Ground-state bootstrap of three planar rotors with chiral coupling

The angles φⱼ have period 2π, and nⱼ = −i ∂/∂φⱼ has no cut-off. H = n₁² + n₂² + 0.5n₃² + V, with
  V = −6 cos φ₂ + 2 sin(φ₁ − φ₂) + 2 sin(φ₂ − φ₃).
Bound the ground energy E₀ on both sides.

Bounds, including derived ones, are rounded outwards (lower ones down, upper ones up). Gaps and growth factors come from the printed numbers.

The ground state is invariant under (φ₁, φ₂, φ₃) → (−φ₁ + π, −φ₂, −φ₃ + π). For an angle θ, write i[H, θ] = 2κm with [θ, m] = i, and V′ = i[m, V]. The stationarity of m sin tθ is the recursion 2κt⟨m cos tθ m⟩ = ⟨V′ sin tθ⟩ − ½κt³⟨cos tθ⟩. For instance, at t = 1:
  θ = φ₁ − φ₂: κ = 2, m = 0.5n₁ − 0.5n₂, V′ = −3 sin φ₂ + 2 cos(φ₁ − φ₂) − cos(φ₂ − φ₃)
    ⟨m cos θ m⟩ = 0.375⟨cos φ₁⟩ − 0.125⟨sin(φ₁ − φ₃)⟩ − 0.25⟨cos(φ₁ − φ₂)⟩ − 0.375⟨cos(φ₁ − 2φ₂)⟩ + 0.25⟨sin(2φ₁ − 2φ₂)⟩ − 0.125⟨sin(φ₁ − 2φ₂ + φ₃)⟩
  θ = φ₂: κ = 1, m = n₂, V′ = 6 sin φ₂ − 2 cos(φ₁ − φ₂) + 2 cos(φ₂ − φ₃)
    ⟨m cos θ m⟩ = 1.5 − 0.5⟨sin φ₁⟩ − 0.25⟨cos φ₂⟩ + 0.5⟨sin φ₃⟩ − 1.5⟨cos 2φ₂⟩ + 0.5⟨sin(φ₁ − 2φ₂)⟩ + 0.5⟨sin(2φ₂ − φ₃)⟩
  θ = φ₂ − φ₃: κ = 1.5, m = (2n₂ − n₃)/3, V′ = (12 sin φ₂ − 4 cos(φ₁ − φ₂) + 6 cos(φ₂ − φ₃))/3
    ⟨m cos θ m⟩ = (24⟨cos φ₃⟩ − 8⟨sin(φ₁ − φ₃)⟩ − 9⟨cos(φ₂ − φ₃)⟩ − 24⟨cos(2φ₂ − φ₃)⟩ + 8⟨sin(φ₁ − 2φ₂ + φ₃)⟩ + 12⟨sin(2φ₂ − 2φ₃)⟩)/36

For a real periodic F, H is the local energy ε = (H exp F)/exp F plus a positive form in the operators ∂ⱼ − ∂ⱼF. Take
  F = 1.2 cos φ₂ − 0.4 sin(φ₁ − φ₂) − 0.4 sin(φ₂ − φ₃)
  ∂₁F = −0.4 cos(φ₁ − φ₂)
  ∂₂F = −1.2 sin φ₂ + 0.4 cos(φ₁ − φ₂) − 0.4 cos(φ₂ − φ₃)
  ∂₃F = 0.4 cos(φ₂ − φ₃)
  ε = −1 + 0.48 sin φ₁ − 4.8 cos φ₂ − 0.48 sin φ₃ + 0.16 cos(φ₁ − φ₃) + 1.2 sin(φ₁ − φ₂) + 0.72 cos 2φ₂ + 1.4 sin(φ₂ − φ₃) − 0.48 sin(φ₁ − 2φ₂) − 0.48 sin(2φ₂ − φ₃) − 0.16 cos(2φ₁ − 2φ₂) + 0.16 cos(φ₁ − 2φ₂ + φ₃) − 0.12 cos(2φ₂ − 2φ₃)
A sum of squares proves ε ≥ −7.6, so E₀ ≥ −7.6. With more harmonics,
  F = −0.42 sin φ₁ + 1.87 cos φ₂ + 0.69 sin φ₃ − 0.38 sin(φ₁ − φ₂) − 0.08 cos 2φ₂ − 0.36 sin(φ₂ − φ₃) + 0.04 sin(φ₁ − 2φ₂)
  ε = −2.214075 + 0.3034 sin φ₁ − 4.069 cos φ₂ − 0.3282 sin φ₃ − 0.0882 cos 2φ₁ − 0.0608 sin(φ₁ + φ₂) + 0.1368 cos(φ₁ − φ₃) + 1.0904 sin(φ₁ − φ₂) + 1.44525 cos 2φ₂ + 0.0576 sin(φ₂ + φ₃) + 1.46 sin(φ₂ − φ₃) − 0.119025 cos 2φ₃ − 0.1596 cos(2φ₁ − φ₂) − 0.0288 cos(φ₁ − φ₂ − φ₃) − 0.5106 sin(φ₁ − 2φ₂) − 0.2992 cos 3φ₂ − 0.6732 sin(2φ₂ − φ₃) − 0.1242 cos(φ₂ − 2φ₃) − 0.1276 cos(2φ₁ − 2φ₂) + 0.1368 cos(φ₁ − 2φ₂ + φ₃) + 0.2104 sin(φ₁ − 3φ₂) + 0.0128 cos 4φ₂ + 0.0576 sin(3φ₂ − φ₃) − 0.0972 cos(2φ₂ − 2φ₃) + 0.0456 cos(2φ₁ − 3φ₂) − 0.0288 cos(φ₁ − 3φ₂ + φ₃) − 0.0128 sin(φ₁ − 4φ₂) − 0.004 cos(2φ₁ − 4φ₂)
Now ε ≥ −6.78, so E₀ ≥ −6.78.

At level L, an operator O combines products of up to L of V's exponentials, and of up to L − 1 with one nⱼ. Every state has ⟨O†O⟩ ≥ 0, and the ground state is stationary and has ⟨O†[H, O]⟩ ≥ 0 too. The least and greatest ⟨H⟩ that they allow bound E₀, by exactly checked semidefinite duals. The gap is from the lower bound to the best trial energy, relative to the zero-point energy, E₀ − min V ≈ 3.57.

L | operators | lower, from ⟨O†O⟩ alone | lower | upper | gap | seconds
1 | 10 | −6.80 | −6.73 | none | 0.084 | 0.07
2 | 46 | −6.460 | −6.442 | −5.08 | 0.0031 | 2

Trial states give E₀ ≤ −6.32 (a product state) and E₀ ≤ −6.431 (all |nⱼ| ≤ 9). With constraints left out at level 2:

restriction | lower | distance from the best trial energy grows by
no exponential multiplies an nⱼ | −6.499 | ×6.2
only multiples of one term's angle | −6.450 | ×1.7
⟨O†[H, O]⟩ ≥ 0 only at level 1, stationarity kept | −6.459 | ×2.5
no product of two exponentials | −6.474 | ×3.9
no new operator uses φ₁ − φ₂ | −6.54 | ×9.9

The constraints bound other means too. The last two columns are uncertified.

mean of | certified at level 2, with ⟨H⟩ ≤ the trial energy | an optimum of ⟨O†O⟩ ≥ 0 at level 1 | product state
sin(φ₁ − φ₂) | [−0.692, −0.660] | −0.70 | −0.64
sin(φ₂ − φ₃) | [−0.752, −0.734] | −0.76 | −0.72
cos φ₂ | [0.8686, 0.8720] | 0.87 | 0.88
n₁² | [0.342, 0.405] | 0.28 | 0.38
n₁n₂ | [−0.128, −0.114] | −0.078 | 0 within 10⁻⁴
n₃² | [0.534, 0.600] | 0.44 | 0.59

O = −sin φ₂ − 0.2 cos(φ₁ − φ₂) + 0.8 cos(φ₂ − φ₃) has zero mean, ⟨O[H, O]⟩ ≤ 0.346 and ⟨O²⟩ ≥ 0.215, so E₁ − E₀ ≤ 1.610 (diagonalization gives 1.036). The harmonic approximation min V + ½Σω, with min V ≈ −10 and ω ≈ 1.17, 1.82, 4.62, gives −6.195, which is provably too high.